Weighted cluster bounds for the pair-hopping model on the triangular bilayer at n = 1/2

Spin-½ electrons move on an infinite two-dimensional lattice with sites A and B in each cell. Each cell's bonds, with the far end's cell offset in brackets, are of two types:
  α: A–A(1,0), B–B(1,0), A–A(0,1), B–B(0,1), A–A(1,1), B–B(1,1)
  β (between the layers): A–B
Each site has seven bonds.

  H = Σ_bonds [−t T_ij − W P_ij] + Σ_sites U d_i,

with T_ij = Σ_σ (c†_iσ c_jσ + h.c.), n_i = n_i↑ + n_i↓, d_i = n_i↑ n_i↓ and P_ij = c†_i↑ c†_i↓ c_j↓ c_j↑ + h.c. Here t = 1, W = 2 and U = 2. There are n = 1/2 electrons per site, or 1 per cell, and e is the ground-state energy per site. How well do clusters of 2 to 8 sites bound e from below?

Bounds are rounded outwards (lower ones down, upper ones up), and levels are rounded down unless marked “about”. Unless stated otherwise, gaps and percentages come from the printed numbers.

Single bonds. Sharing each site's terms equally among its bonds writes H − μ Σ n_i, with μ = −10.6, as a sum of two-site operators h.
  α, 6 per cell: h = −T_12 − 2 P_12 + (2/7)(d_1 + d_2) + (53/35)(n_1 + n_2). Its covalent and even ionic singlets form [[106/35, −2], [−2, 46/35]]. With N = 0 to 4 electrons the lowest levels are 0, 18/35, 76/35 − (2/7)√58 ≥ −0.0046, 134/35 and 232/35.
  β, 1 per cell: the same h as α.
A cell has ⟨Σ n_i⟩ = 1, so e ≥ [6 × (−0.0046) − 0.0046 − 10.6]/2 = −5.3161.

Upper bounds come from trial states. Uncorrelated sites, filled at random so as to minimize just the on-site terms, have energy 0. A BCS state (on-site pair amplitudes up to 0.37) gives e ≤ −2.6716. Separate strips holding 5/7 of the bonds, in matrix-product states of bond dimension 50, give e ≤ −2.0663. A gap is the distance from a lower bound to −2.6716, relative to the energy 2.6716 gained over the uncorrelated sites.

Anderson's clusters. Averaging a ground state over the lattice's symmetries keeps its energy and gives equivalent terms equal means. All sites are equivalent. So if a cluster operator h has the same total coefficient, for each type of term, as one cell of H − μ Σ n_i, then 2e − μ = ⟨h⟩, which is at least the lowest level λ of h over all sectors of particle number and Sᶻ. Each bound has its own best μ, and a cluster's means refer to a mixture of the lowest states of h with the right density. The table gives the lower bound on e when each total is shared equally, and when the shares are optimized. Sites are named by position, so B10 is site B of cell (1,0).
row | sites | shape | bonds | largest sector | equal weights | optimized | gap | seconds
(a) | A00 B00 A01 | path | 1α 1β | 9 | −6.9844 | −5.0147 | 88% | <0.1
(b) | A00 B00 A01 B01 | 4-ring | 2α 2β | 36 | −4.9757 | −4.9757 | 86% | <0.1
(c) | A00 B00 A01 A11 | triangle, one dangling site | 3α 1β | 36 | −5.7631 | −4.7150 | 76% | 0.1
(d) | A00 B00 A01 B01 A11 | triangle, 4-ring | 4α 2β | 100 | −4.8617 | −4.4922 | 68% | 0.1
(e) | A00 B00 A01 A10 A11 | two triangles, one dangling site | 5α 1β | 100 | −4.5082 | −4.1544 | 56% | 0.1
(f) | A00 B00 A01 B01 A11 B11 | two triangles, three 4-rings | 6α 3β | 400 | −4.3547 | −4.3547 | 63% | 0.1
(g) | A00 A01 B01 A02 A11 A12 | three triangles, one dangling site | 7α 1β | 400 | −4.0986 | −3.6472 | 37% | 0.5
(h) | A00 B00 A01 B01 A10 A11 B11 | three triangles, three 4-rings | 8α 3β | 1225 | −4.2346 | −4.0719 | 52% | 1
(i) | A00 A01 A10 A11 B11 A12 A21 | four triangles, one dangling site | 9α 1β | 1225 | −3.9462 | −3.3612 | 26% | 2
(j) | A00 B00 A01 B01 A10 B10 A11 B11 | four triangles, five 4-rings | 10α 4β | 4900 | −4.1905 | −4.0515 | 52% | 3
(k) | A00 A01 A10 A11 B11 A12 A21 A22 | six triangles, one dangling site | 12α 1β | 4900 | −3.7677 | −3.1920 | 19% | 6
With equal weights (h) and (j) each lose to some smaller cluster. Optimized, (g) with 6 sites beats every equal-weight row. At equal size, optimized (g) beats (f), (i) beats (h) and (k) beats (j) despite having fewer bonds.

Number the sites as listed, from 1. Row (a) has bonds α 13, β 12. Its optimized weights, at μ = −10.03, round to
  h = −6 T_13 − T_12 − 12 P_13 − 2 P_12 − 2.33 d_1 + 2.37 d_2 + 3.96 d_3 + 12.2 n_1 + 0.13 n_2 + 7.73 n_3.
With 0, 1, 2, … electrons the lowest levels are about 0.000, −0.003, 0.001, 1.07, 3.60, 27.24, 44.12. The proved minimum gives e ≥ [−0.0026 − 10.03]/2 = −5.0163. A separate certificate, not shown, has less rounded coefficients, and its own minimum over all particle numbers gives −5.0147.

Row (e) has bonds α 13 14 15 35 45, β 12. Its optimized weights, at μ = −3.33, round to
  h = −3.86(T_13 + T_14)/2 − 2.03 T_15 − 0.11(T_35 + T_45)/2 − T_12 − 6.84(P_13 + P_14)/2 − 2.46 P_15 − 2.7(P_35 + P_45)/2 − 2 P_12 − 5.34 d_1 + 0.56 d_2 + 6.01(d_3 + d_4)/2 + 2.77 d_5 + 8 n_1 − 0.11 n_2 − 1.04(n_3 + n_4)/2 − 0.19 n_5.
The levels are about 0.00, −1.75, −4.981, −4.975, −4.975, −4.53, −3.70, −1.54, 0.39, 11.27, 17.32. The proved minimum gives e ≥ [−4.9806 − 3.33]/2 = −4.1553. A separate certificate with less rounded coefficients gives −4.1544.

Row (g) has bonds α 12 15 24 25 26 46 56, β 23. Its optimized weights, at μ = −3.29, round to
  h = −2.98(T_12 + T_24)/2 − 3.01(T_25 + T_26)/2 − 0.01 T_56 − T_23 − 5.94(P_12 + P_24)/2 − 0.17(P_15 + P_46)/2 − 5.77(P_25 + P_26)/2 − 0.12 P_56 − 2 P_23 + 4.11(d_1 + d_4)/2 − 5.21 d_2 + 1.05 d_3 + 4.05(d_5 + d_6)/2 − 0.74(n_1 + n_4)/2 + 8.15 n_2 − 0.15 n_3 − 0.68(n_5 + n_6)/2.
The levels are about 0.00, −1.39, −4.005, −4.003, −4.005, −3.985, −3.66, −2.91, −1.71, −0.48, 0.79, 11.66, 17.16. The proved minimum gives e ≥ [−4.0048 − 3.29]/2 = −3.6474. A separate certificate with less rounded coefficients gives −3.6472.

Row (k) has bonds α 12 13 14 24 26 34 37 46 47 48 68 78, β 45. In its certificate, at μ = −3.58, h is the sum over rows of the coefficient times the average of the operators.
operators | equal share | mean at equal shares (uncertified) | optimized coefficient, rounded
T_ij on α bonds, total −6:
  T_12, T_13, T_26, T_37, T_68, T_78 | 1/2 | 0.53 | −0.08
  T_14, T_24, T_34, T_46, T_47, T_48 | 1/2 | 0.47 | −5.92
d_i, total 4:
  d_1, d_2, d_3, d_6, d_7, d_8 | 3/4 | 0.18 | 8.51
  d_4 | 1/8 | 0.31 | −6.15
  d_5 | 1/8 | 0.11 | 1.64
P_ij on α bonds, total −12:
  P_12, P_13, P_26, P_37, P_68, P_78 | 1/2 | 0.33 | 1.43
  P_14, P_24, P_34, P_46, P_47, P_48 | 1/2 | 0.32 | −13.43
n_i, total 7.16:
  n_1, n_2, n_3, n_6, n_7, n_8 | 3/4 | 0.48 | −1.07
  n_4 | 1/8 | 0.84 | 8.42
  n_5 | 1/8 | 0.31 | −0.19
The terms that leave no choice add −T_45 − 2 P_45.
The levels are about 0.00, −0.93, −2.804, −2.799, −2.804, −2.802, −2.804, −2.792, −2.52, −1.62, −0.70, 0.27, 1.26, 2.26, 3.45, 13.90, 18.32. The proved minimum gives e ≥ [−2.8043 − 3.58]/2 ≥ −3.1922. A separate certificate with less rounded coefficients gives −3.1920. Equal weights let ⟨n_4⟩ exceed ⟨n_5⟩ by 0.53, and the optimum brings both to about 0.50.

Reweighting (k) gains 0.5757, or 53% of its gap at equal weights. By the unrounded bounds of separate runs, reweighting only n_i gives 32% of that gain, only d_i gives 19%, only T_ij gives 1% and only P_ij gives under 1%. Reweighting all but n_i gives 60%, all but d_i gives 91%, all but T_ij gives 63% and all but P_ij gives 83%.

The gap 0.5204 of (k) splits among the terms of H by the difference of their uncertified means:
term | coefficient per site | mean in the bound | in the best trial state | part of the gap
T_ij on α bonds | −3 | 0.3950 | 0.3205 | 0.2235
T_ij on β bonds | −0.5 | 0.3795 | 0.2324 | 0.0736
d_i | 2 | 0.1944 | 0.1988 | 0.0088
P_ij on α bonds | −6 | 0.3158 | 0.2854 | 0.1824
P_ij on β bonds | −1 | 0.3114 | 0.2793 | 0.0321

Result: −3.1920 ≤ e ≤ −2.6716, a gap of 19%. The lower bound comes from the separate certificate for row (k).